Order of two Bloch levels at X in a rectangular lattice with plane group pg

A particle in the infinite continuum has H = −∇² + V, with

V = 0.6 C₁ − C₂ − 0.5 C₃
C₁ = cos x
C₂ = sin x cos y
C₃ = cos x sin 2y

The coordinates are the phases bᵢ·r of the cell's reciprocal basis, so ∇² = ∂x² + 0.5∂y², with energies in units of ħ²b₁²/2m. Reciprocal vectors G = (h, j) have integer entries, and |G|² = h² + 0.5j².

At Bloch vector k = (1/2, 0), sector A is odd under (x, y) → (−x, y + π). Sector B is even under (−x, y + π). Bound their lowest levels, E_A and E_B, and Δ = E_B − E_A.

Bounds are rounded outwards (lower ones down, upper ones up). Percentages and bounds on Δ come from the printed numbers.

Term by term V ≥ −(0.6×1 + 1×1 + 0.5×1) = −2.1, and subdividing the cell proves V ≥ v = −1.35.

Sector A has symmetrized waves of kinetic energy 0.25, 0.75, 0.75, …, of which twelve are needed.

function | kinetic energy t | mean square
f₁ = sin(x/2) | 0.25 | 1/2
f₂ = cos(x/2) cos y | 0.75 | 1/4
f₃ = cos(x/2) sin y | 0.75 | 1/4
f₄ = sin(3x/2) | 2.25 | 1/2
f₅ = sin(x/2) sin 2y | 2.25 | 1/4
f₆ = sin(x/2) cos 2y | 2.25 | 1/4
f₇ = cos(3x/2) cos y | 2.75 | 1/4
f₈ = cos(3x/2) sin y | 2.75 | 1/4
f₉ = sin(3x/2) sin 2y | 4.25 | 1/4
f₁₀ = sin(3x/2) cos 2y | 4.25 | 1/4
f₁₁ = cos(x/2) sin 3y | 4.75 | 1/4
f₁₂ = cos(3x/2) sin 3y | 6.75 | 1/4

C₁f₁ = −(1/2) f₁ + (1/2) f₄
C₂f₁ = (1/2) f₂ − (1/2) f₇
C₃f₁ = −(1/2) f₅ + (1/2) f₉
Vf₁ = −0.3 f₁ − 0.5 f₂ + 0.3 f₄ + 0.25 f₅ + 0.5 f₇ − 0.25 f₉
C₁f₂ = (1/2) f₂ + (1/2) f₇
C₂f₂ = (1/4) f₁ + (1/4) f₄ + (1/4) f₆ + (1/4) f₁₀
C₃f₂ = (1/4) f₃ + (1/4) f₈ + (1/4) f₁₁ + (1/4) f₁₂
Vf₂ = −0.25 f₁ + 0.3 f₂ − 0.125 f₃ − 0.25 f₄ − 0.25 f₆ + 0.3 f₇ − 0.125 f₈ − 0.25 f₁₀ − 0.125 f₁₁ − 0.125 f₁₂

So f₁ has energy θ = 0.25 − 0.3 = −0.05, and squared couplings (after normalization) w₂ = 0.5²/2 = 0.125, w₄ = 0.3² = 0.09, w₅ = 0.25²/2 = 0.03125, w₇ = 0.5²/2 = 0.125 and w₉ = 0.25²/2 = 0.03125. Orthogonal to f₁ and f₂, H ≥ t + v ≥ 0.75 − 1.35 = −0.6. So E = −0.614 is a lower bound if the Schur complement of H − E on f₁ and f₂ is nonnegative. Each other function lowers that by at most the product of its couplings over t + v − E, which leaves 1/2 × [[a, b], [b, c]], with
a = 0.564 − 0.12125/1.514 − 0.125/2.014 − 0.03125/3.514 ≥ 0.4129
c = 0.832 − 0.0078125/0.014 − 0.09375/1.514 − 0.0528125/2.014 − 0.03125/3.514 − 0.0078125/4.014 − 0.0078125/6.014 ≥ 0.1736
|b| = |−0.25 + 0.075/1.514 − 0.075/2.014| ≤ 0.2378
As a > 0 and ac ≥ b², E_A ≥ −0.614. From above, f₁ + u f₂ has energy (−0.05 − 0.5 u + 0.525 u²)/(1 + 0.5 u²), and u = 0.42 gives E_A ≤ −0.153.

Sector B starts at t = 0.25, 0.75, 0.75, …, of which twelve are needed.

function | t | mean square
g₁ = cos(x/2) | 0.25 | 1/2
g₂ = sin(x/2) sin y | 0.75 | 1/4
g₃ = sin(x/2) cos y | 0.75 | 1/4
g₄ = cos(3x/2) | 2.25 | 1/2
g₅ = cos(x/2) cos 2y | 2.25 | 1/4
g₆ = cos(x/2) sin 2y | 2.25 | 1/4
g₇ = sin(3x/2) sin y | 2.75 | 1/4
g₈ = sin(3x/2) cos y | 2.75 | 1/4
g₉ = cos(3x/2) cos 2y | 4.25 | 1/4
g₁₀ = cos(3x/2) sin 2y | 4.25 | 1/4
g₁₁ = sin(x/2) sin 3y | 4.75 | 1/4
g₁₂ = sin(3x/2) sin 3y | 6.75 | 1/4

C₁g₁ = (1/2) g₁ + (1/2) g₄
C₂g₁ = (1/2) g₃ + (1/2) g₈
C₃g₁ = (1/2) g₆ + (1/2) g₁₀
Vg₁ = 0.3 g₁ − 0.5 g₃ + 0.3 g₄ − 0.25 g₆ − 0.5 g₈ − 0.25 g₁₀
C₁g₃ = −(1/2) g₃ + (1/2) g₈
C₂g₃ = (1/4) g₁ − (1/4) g₄ + (1/4) g₅ − (1/4) g₉
C₃g₃ = −(1/4) g₂ + (1/4) g₇ − (1/4) g₁₁ + (1/4) g₁₂
Vg₃ = −0.25 g₁ + 0.125 g₂ − 0.3 g₃ + 0.25 g₄ − 0.25 g₅ − 0.125 g₇ + 0.3 g₈ + 0.25 g₉ + 0.125 g₁₁ − 0.125 g₁₂

Here θ = 0.25 + 0.3 = 0.55, and w₃ = 0.5²/2 = 0.125, w₄ = 0.3² = 0.09, w₆ = 0.25²/2 = 0.03125, w₈ = 0.5²/2 = 0.125 and w₁₀ = 0.25²/2 = 0.03125. Keeping g₁ and g₃, with E = −0.63 below 0.75 − 1.35:
a = 1.18 − 0.12125/1.53 − 0.125/2.03 − 0.03125/3.53 ≥ 1.03
c = 0.54 − 0.0078125/0.03 − 0.09375/1.53 − 0.0528125/2.03 − 0.03125/3.53 − 0.0078125/4.03 − 0.0078125/6.03 ≥ 0.18
|b| = |−0.25 − 0.075/1.53 + 0.075/2.03| ≤ 0.263
As a > 0 and ac ≥ b², E_B ≥ −0.63. From above, g₁ + u g₃ has energy (0.55 − 0.5 u + 0.225 u²)/(1 + 0.5 u²), and u = 1.6 gives E_B ≤ 0.15.

So far −0.477 ≤ Δ ≤ 0.764, which leaves the order open. Now let P project on a sector's n functions of least kinetic energy, listed above or not. Ritz's upper bound ignores the rest. Schur's lower bound keeps the couplings to them, but lowers V to −1.35 among them. Aronszajn's lowers W = V + 1.35 ≥ 0 to WP(PWP)⁻¹PW, and also bounds the second level, which Temple's inequality needs.

sector | n | Ritz (upper) | Schur | Aronszajn | Temple | (upper − best lower)/splitting | time
A | 1 | −0.05 | −0.81 | −0.69 | no bound | 268% | 3 ms
A | 3 | −0.15 | −0.33 | −0.30 | −0.55 | 63% | 3 ms
A | 8 | −0.249 | −0.265 | −0.264 | −0.299 | 6.3% | 3 ms
A | 21 | −0.26002 | −0.26016 | −0.26016 | −0.26126 | 0.059% | 4 ms
A | 47 | −0.26014208 | −0.26014211 | −0.26014211 | −0.26014245 | 1.3×10⁻⁵% | 6 ms
B | 1 | 0.55 | −0.72 | −0.64 | no bound | 499% | 3 ms
B | 3 | 0.12 | −0.16 | −0.10 | −2.89 | 92% | 3 ms
B | 8 | 0.002 | −0.030 | −0.028 | −0.291 | 13% | 3 ms
B | 21 | −0.02156 | −0.02167 | −0.02167 | −0.02447 | 0.046% | 3 ms
B | 47 | −0.02165754 | −0.02165757 | −0.02165757 | −0.02165903 | 1.3×10⁻⁵% | 5 ms

Hence 0.23848451 ≤ Δ ≤ 0.23848457, and A is lower. Among all the levels at this k (uncertified), E_A is band 1 and E_B is band 2.

First-order perturbation theory gives Δ = 0.6. Second order gives −0.05 − 0.125/0.5 − 0.12125/2 − 0.125/2.5 − 0.03125/4 ≈ −0.418 for A, which is provably too low, by about 66% of |Δ|. For B it gives 0.55 − 0.125/0.5 − 0.12125/2 − 0.125/2.5 − 0.03125/4 ≈ 0.182, which is provably too high, by about 85% of |Δ|.

Against E_A ≈ −0.26014, at n = 8 the Ritz value, −0.24945, is 0.01069 too high and the Schur bound, −0.26423, is 0.00409 too low. The omitted part of the state has mean kinetic energy 4.6 and mean potential −0.1 (uncertified), where the bound assumes −1.35. Giving every omitted function the least of their kinetic energies, 4.25, makes the Schur bound −0.26606, which multiplies its error by 1.4. Using the floor −2.1 instead makes the Schur bound −0.26858, which multiplies its error by 2.1.